Handy–Bessis bounds for a superconducting island with Josephson energy −15 cos φ + 8 cos 4φ

A superconducting island has H = 4n² + V in units of its charging energy e²/2C, with V = −15 cos φ + 8 cos 4φ. The phase φ has period 2π, and n = −i d/dφ counts Cooper pairs, with no cut-off. Bound the lowest level, E₀.

Bounds, including derived ones, are rounded outwards (lower ones down, upper ones up). Widths come from the printed numbers.

The lowest state has no node, so cₜ = ∫ψ cos tφ dφ are the moments of a positive measure. For a test function h, (H − E)h = R with
  R = −4h″ + (−15 cos φ + 8 cos 4φ − E)h.
At E = E₀, ∫Rψ dφ = 0. Taking h = cos tφ gives
  4cₜ₊₄ − 7.5cₜ₊₁ + [4t² − E]cₜ − 7.5cₜ₋₁ + 4cₜ₋₄ = 0
With c₀ = 1, in terms of E, c₁, c₂ and c₃,
  c₄ = 0.125E + 1.875c₁
  c₅ = 1.875 − c₁ + 0.25Ec₁ + 1.875c₂ − c₃
  c₆ = 1.875c₁ − 5c₂ + 0.25Ec₂ + 1.875c₃
  c₇ = (15E + 161c₁ + 120c₂ − 576c₃ + 16Ec₃)/64
  c₈ = (161 − 128E + 2E² − 2040c₁ + 60Ec₁ + 225c₂)/64

Their Toeplitz matrix must be positive. Where that fails, some h has R > 0, which the integral above forbids at E₀. At E = −12,
  h = 6.2 + 3 cos φ + cos 2φ − cos 4φ
  h″ = −3 cos φ − 4 cos 2φ + 16 cos 4φ
  R = 47.9 − 52.5 cos φ + 9.5 cos 2φ + 12 cos 3φ − 26.4 cos 4φ + 19.5 cos 5φ + 4 cos 6φ − 4 cos 8φ
R is positive, with minimum 1.3 at φ ≈ ±0.562. As h > 0 too, the local energy E + R/h exceeds E, and E₀ > −12 (Barta).
At E = −10.1,
  h = 319.3 + 390 cos φ + 93 cos 2φ − 25 cos 3φ − 39 cos 4φ − 17 cos 5φ − 3 cos 6φ + cos 8φ
  h″ = −390 cos φ − 372 cos 2φ + 225 cos 3φ + 624 cos 4φ + 425 cos 5φ + 108 cos 6φ − 64 cos 8φ
  R = 143.93 − 156 cos φ + 49.8 cos 2φ + 2.5 cos 3φ − 16.5 cos 4φ + 3.3 cos 5φ + 37.2 cos 6φ − 85 cos 7φ + 110.1 cos 8φ − 75.5 cos 9φ − 12 cos 10φ + 4 cos 12φ
R is positive, with minimum 0.71 at φ ≈ ±0.632. Also h > 0, so E₀ > −10.1.
At E = −5,
  h = −3 − 14 cos φ − 2 cos 2φ + cos 4φ
  h″ = 14 cos φ + 8 cos 2φ − 16 cos 4φ
  R = 94 − 66 cos φ + 55 cos 2φ − 48.5 cos 3φ + 45 cos 4φ − 63.5 cos 5φ − 8 cos 6φ + 4 cos 8φ
R is positive, with minimum 6.2 at φ ≈ ±1.17. Here h changes sign at φ ≈ ±1.57. Kept only where h < 0, so that hR < 0, the test function is a trial state of energy below E, so E₀ < −5.
At E = −9.9,
  h = −332 − 446 cos φ − 101.3 cos 2φ + 29 cos 3φ + 40 cos 4φ + 20 cos 5φ + 3 cos 6φ − cos 8φ
  h″ = 446 cos φ + 405.2 cos 2φ − 261 cos 3φ − 640 cos 4φ − 500 cos 5φ − 108 cos 6φ + 64 cos 8φ
  R = 218.2 − 263.65 cos φ + 110.63 cos 2φ + 6.85 cos 3φ − 71.5 cos 4φ + 91.5 cos 5φ − 93.5 cos 6φ + 101 cos 7φ − 105.9 cos 8φ + 87.5 cos 9φ + 12 cos 10φ − 4 cos 12φ
R is positive, with minimum 1.5 at φ ≈ ±0.969. Here h changes sign at φ ≈ ±2.65, so E₀ < −9.9.
The table has the best bounds found as more moments are used, each with an exactly checked h. Diagonalization guides the search for E. The interval's width is relative to the first excitation energy, E₁ − E₀ ≈ 7.90.

moments up to | largest parity block | E₀ | width | seconds
harmonic 4 | 3 | [−19.1, 23.2] | 5.4 | 0.05
harmonic 6 | 4 | [−17.0, −2.5] | 1.8 | 0.04
harmonic 8 | 5 | [−11.6, −6.2] | 0.68 | 0.04
harmonic 10 | 6 | [−10.43, −9.58] | 0.11 | 0.06
harmonic 12 | 7 | [−10.09, −9.92] | 0.022 | 0.05
harmonic 14 | 8 | [−10.016, −10.003] | 0.0016 | 0.05
harmonic 16 | 9 | [−10.0104, −10.0084] | 2.5×10⁻⁴ | 0.1
harmonic 20 | 11 | [−10.009381, −10.009369] | 1.5×10⁻⁶ | 0.1
harmonic 24 | 13 | [−10.00937472, −10.00937467] | 6.3×10⁻⁹ | 0.2

E₀ is concave in the coefficient of cos φ in V, with slope ⟨cos φ⟩. The same method gives E₀ ≥ −10.7933835 at −16 and E₀ ≥ −9.2310066 at −14. The chords to E₀ ≤ −10.00937467 at −15 put ⟨cos φ⟩ in [0.7783, 0.7841], and diagonalization gives 0.7813.

Let E* be the lowest level for V = −15 cos φ + 4 cos 4φ. With test functions h,
  R = −4h″ + (−15 cos φ + 4 cos 4φ − E)h
  2cₜ₊₄ − 7.5cₜ₊₁ + [4t² − E]cₜ − 7.5cₜ₋₁ + 2cₜ₋₄ = 0
  c₄ = 0.25E + 3.75c₁
  c₅ = 3.75 − 2c₁ + 0.5Ec₁ + 3.75c₂ − c₃
  c₆ = 3.75c₁ − 9c₂ + 0.5Ec₂ + 3.75c₃
At E = −9.86,
  h = 238 + 294 cos φ + 80 cos 2φ − 3 cos 3φ − 13 cos 4φ − 7 cos 5φ − cos 6φ
  h″ = −294 cos φ − 320 cos 2φ + 27 cos 3φ + 208 cos 4φ + 175 cos 5φ + 36 cos 6φ
  R = 115.68 − 115.16 cos φ + 44.3 cos 2φ − 52.08 cos 3φ + 66.82 cos 4φ − 76.02 cos 5φ + 58.64 cos 6φ + 1.5 cos 7φ − 26 cos 8φ − 14 cos 9φ − 2 cos 10φ
R is positive, with minimum 1.7 at φ = 0. Also h > 0, so E* > −9.86.
At E = −9.64,
  h = −188 − 254 cos φ − 67 cos 2φ + 3 cos 3φ + 10 cos 4φ + 6 cos 5φ + cos 6φ
  h″ = 254 cos φ + 268 cos 2φ − 27 cos 3φ − 160 cos 4φ − 150 cos 5φ − 36 cos 6φ
  R = 112.68 − 124.06 cos φ + 32.62 cos 2φ + 56.42 cos 3φ − 83.1 cos 4φ + 67.34 cos 5φ − 25.36 cos 6φ − 1.5 cos 7φ + 20 cos 8φ + 12 cos 9φ + 2 cos 10φ
R is positive, with minimum 3.1 at φ ≈ ±1.08. Here h changes sign at φ ≈ ±2.78, so E* < −9.64.
Moments up to harmonic 24 put E* in [−9.74996831, −9.74996830], and E* − E₀ in [0.25940636, 0.25940642].